Certified correlations of a spin-(1, ½) Heisenberg strip with two sites, two hexagons and one octagon per cell

Each cell n ∈ ℤ has spins aₙ and bₙ of lengths 1 and ½ (ħ = 1), and

H = Σₙ [aₙ·bₙ + aₙ·bₙ₊₁ + bₙ·aₙ₊₂].

Bound the mean of O = bₙ·aₙ₊₂, averaged over n, in every ground state, and then other correlations.

Bounds, including those on probabilities, are rounded outwards (lower ones down, upper ones up). Widths and probabilities come from the printed bounds.

The spectrum of O runs from −1 to 0.5. A matrix-product state of bond dimension χ = 48 has energy at most U = −1.9189 per cell. A ground state of H is a trial state for H + tΣₙO, so if that operator's energy is at least L(t), then t⟨O⟩ ≥ L(t) − U.

For t = 1, that operator is the sum of the translates of

K = a₂·b₂ + a₁·b₂ + 2 b₂·a₄.

The cluster also holds b₁, a₃ and b₃, which this operator leaves free but the sectors count. The lowest sectors of K begin at −2.766 for total spin ½, −2.766 for 3/2, −(3 + √65)/4 ≈ −2.766 for 5/2, −(3 + √65)/4 ≈ −2.766 for 7/2 and −(3 + √65)/4 ≈ −2.766 for 9/2. So ⟨O⟩ ≥ (−2.766 + 1.9189)/1 ≥ −0.848.

For t = −1, take

K = a₂·b₂ + a₁·b₂.

The cluster also holds b₁ and a₃, which this operator leaves free but the sectors count. The lowest sectors of K begin at −1.5 for total spin 0, −1.5 for 1, −1.5 for 2 and −1.5 for 3. So ⟨O⟩ ≤ (−1.5 + 1.9189)/(−1) ≤ −0.418.

Averaged over translations, any state's density matrix on the consecutive sites b₁, a₂, b₂, a₃, b₃, a₄, b₄, a₅, b₅ (written b₁…b₅) has equal marginals on its first and last seven spins. Minimizing the energy over all such matrices, at round values of t picked with hindsight from the optimization below, gives:

t | L(t) | ⟨O⟩
−1 | −1.455 | ≤ −0.463
−0.5 | −1.664 | ≤ −0.509
−0.2 | −1.8362 | ≤ −0.413
0.5 | −2.324 | ≥ −0.811
1 | −2.717 | ≥ −0.799
2 | −3.582 | ≥ −0.832

With t optimized for each side, and shown rounded, the interval closes as follows. Each row rests on separate certificates, which are not printed. At infinite t, H drops out, which leaves a bound on O alone, such as an end of its spectrum. Widths are fractions of the operator's spectral range.

best cluster tried of each length, by L(0) | L(0) | best t (lower, upper) | ⟨O⟩ | width | time
a₁…a₃ | −2.304 | ∞, −1.01 | −1 to −0.442 | 37% | 0.07 s
a₁…b₃ | −2.302 | ∞, −1.01 | −1 to −0.458 | 36% | 0.1 s
a₁…a₄ | −1.973 | 0.802, −0.62 | −0.797 to −0.487 | 21% | 0.2 s
a₁…b₄ | −1.971 | 0.80, −0.57 | −0.797 to −0.496 | 20% | 0.6 s
b₁…b₅ | −1.966 | 0.81, −0.54 | −0.796 to −0.511 | 19% | 3 s

Without any U, b₁…b₅ allows −1 to 0.5; with U = −1.49999 (χ = 1), −0.982 to −0.062; with U = −1.725 (χ = 2), −0.925 to −0.270; with U = −1.861 (χ = 4), −0.852 to −0.423.

The same method bounds other means. The last two columns, from the density matrix that gives L(0) and from the trial state, are uncertified.

operator | spectral range | proved on b₁…b₅ | width | at L(0) | trial state
aₙ·bₙ | 1.5 | −0.777 to −0.478 | 20% | −0.642 | −0.643
aₙ·bₙ₊₁ | 1.5 | −0.784 to −0.492 | 19% | −0.653 | −0.639
bₙ·aₙ₊₂ | 1.5 | −0.796 to −0.511 | 19% | −0.670 | −0.636
bₙ·aₙ₊₁ | 1.5 | −0.573 to −0.260 | 21% | −0.425 | −0.404
aₙ·aₙ₊₁ | 3 | 0.751 to 0.996 | 8.2% | 0.939 | 0.892
bₙ·bₙ₊₁ | 1 | 0.136 to 0.249 | 11% | 0.212 | 0.198
aₙ·aₙ₊₂ | 3 | 0.781 to 1 | 7.3% | 0.956 | 0.883
bₙ·bₙ₊₂ | 1 | 0.141 to 0.25 | 11% | 0.225 | 0.194
aₙ·bₙ₊₂ | 1.5 | −0.746 to −0.253 | 33% | −0.537 | −0.385

These averages over n have consequences. The spins aₙ and bₙ add up to ½ with mean probability 65.2 to 85.2%. The spins aₙ and bₙ₊₁ add up to ½ with mean probability 66.1 to 85.6%. The spins bₙ and aₙ₊₂ are entangled for at least some n, as −0.511 < −0.5, the limit for separable states.